The first gap of a non-separable three-dimensional optical lattice, without searching the zone

An atom in the infinite continuum has H = −(∂x² + ∂y² + 0.75∂z²) + V, of period 2π in each coordinate, with

V = −1.5 C₁ − 1.5 C₂ − 1.5 C₃ − 0.6 C₄ − 0.6 C₅ − 0.3 C₆
C₁ = cos x
C₂ = cos y
C₃ = cos z
C₄ = cos x cos y
C₅ = cos 2z
C₆ = cos x cos y cos z

All quantities are dimensionless, and Eₙ(k) is the nth Bloch level. Bound Δ = min E₂(k) − max E₁(k).

Bounds are rounded outwards (lower ones down, upper ones up). Percentages and bounds on Δ come from the printed numbers.

First compare with separable potentials. For factors in [−1, 1], a product falls short of 1 by at most the sum of their shortfalls, and is at most the mean of their squares. Both bounds are exact at the origin:

−1 + cos x + cos y ≤ C₄ ≤ 1/2 + (1/4) cos 2x + (1/4) cos 2y
−2 + cos x + cos y + cos z ≤ C₆ ≤ 1/2 + (1/6) cos 2x + (1/6) cos 2y + (1/6) cos 2z
V ≥ V₋ = −0.45 − 1.5 cos x − 0.2 cos 2x − 1.5 cos y − 0.2 cos 2y − 1.5 cos z − 0.65 cos 2z
V ≤ V₊ = 1.2 − 2.4 cos x − 2.4 cos y − 1.8 cos z − 0.6 cos 2z

Their bands are sums of one-dimensional bands, whose edges are periodic or antiperiodic levels. Leaving out the constants:

axis | V₋: band 1 starts above | V₋: band 2 starts above | V₊: band 1 ends below
x | −0.766 | 0.694 | −1.370
y | −0.766 | 0.694 | −1.370
z | −1.060 | 0.640 | −1.280

So E₁ ≤ 1.2 − 1.37 − 1.37 − 1.28 = −2.82 and, exciting along x, E₂ ≥ −0.45 + 0.694 − 0.766 − 1.06 = −1.582. That proves Δ ≥ 1.238.

Next put walls at x, y, z = ±π. Every Bloch state is allowed by free (Neumann) walls, and every state within hard (Dirichlet) walls obeys any Bloch condition. So at all k, E₂ is at least the second free level N₂, and E₁ at most the first hard level D₁. The box's states separate by parity. Term by term, V ≥ v = −(1.5×1 + 1.5×1 + 1.5×1 + 0.6×1 + 0.6×1 + 0.3×1) = −6.

The factor cosⁿ(x/2) vanishes on the walls, and has ⟨−∂x²⟩ = n²/(8n − 4) and ⟨cos hx⟩ = n!²/[(n − h)!(n + h)!]. The product with n = 3, 3 and 5 has kinetic energy 9/20 + 9/20 + 25/48, and ⟨C₁⟩ = 3/4, ⟨C₂⟩ = 3/4, ⟨C₃⟩ = 5/6, ⟨C₄⟩ = 9/16, ⟨C₅⟩ = 10/21 and ⟨C₆⟩ = 15/32. So D₁ ≤ −2.843, which with the bound from V₋ gives Δ ≥ 1.261.

N₂ is the least of the second all-even free level and the other parities' lowest ones.

In large bases of sines and cosines, Ritz's method and a Schur complement, with V ≥ −6 on the omitted functions, give:

walls | first function | its energy | lowest level | second level
free | 1 | 0 | [−2.903, −2.902] | [−0.407, −0.406]
free | sin(z/2) | 0.9375 | [−1.133, −1.132] | –
free | sin(y/2) | 1 | [−1.18929, −1.18928] | –
free | sin(x/2) | 1 | [−1.18929, −1.18928] | –
free | sin(y/2) sin(z/2) | 1.9375 | [0.500, 0.501] | –
free | sin(x/2) sin(z/2) | 1.9375 | [0.500, 0.501] | –
free | sin(x/2) sin(y/2) | 1.85 | [0.202, 0.203] | –
free | sin(x/2) sin(y/2) sin(z/2) | 2.825 | [1.874, 1.875] | –
hard | cos(x/2) cos(y/2) cos(z/2) | −1.75 | [−2.89256, −2.89255] | –

So N₂ ≥ −1.18929, from the sin(y/2) level, D₁ ≤ −2.89255, and Δ ≥ 1.70326. Conversely, E₂ ≤ −1.18928 at k = (0, 1/2, 0) and E₁ ≥ −2.89256 at (1/2, 1/2, 1/2), so Δ ≤ 1.70328. Reflected in the walls, a box's states are Bloch states, and here the walls lose nothing within the precision. Smaller bases, with at least one function for each level, fall short of that upper bound on Δ as follows.

kinetic energy up to | free functions | N₂ ≥ | D₁ ≤ | Δ ≥ | relative shortfall | time
1 | 13 | −5.20 | −1.74 | −3.46 | 303% | 0.2 s
2.5 | 36 | −3.84 | −2.18 | −1.66 | 197% | 0.6 s
5 | 88 | −1.86 | −2.78 | 0.92 | 46% | 47 ms
10 | 213 | −1.1957 | −2.8890 | 1.6933 | 0.59% | 0.1 s
20 | 548 | −1.18930 | −2.89254 | 1.70324 | 0.0023% | 0.1 s

Moving one pair of walls to 0 and 2π gives N₂ ≥ −2.899 and D₁ ≤ −1.176 for x; N₂ ≥ −2.899 and D₁ ≤ −1.176 for y; N₂ ≥ −2.902 and D₁ ≤ −1.121 for z. Each of these fails to separate the bands.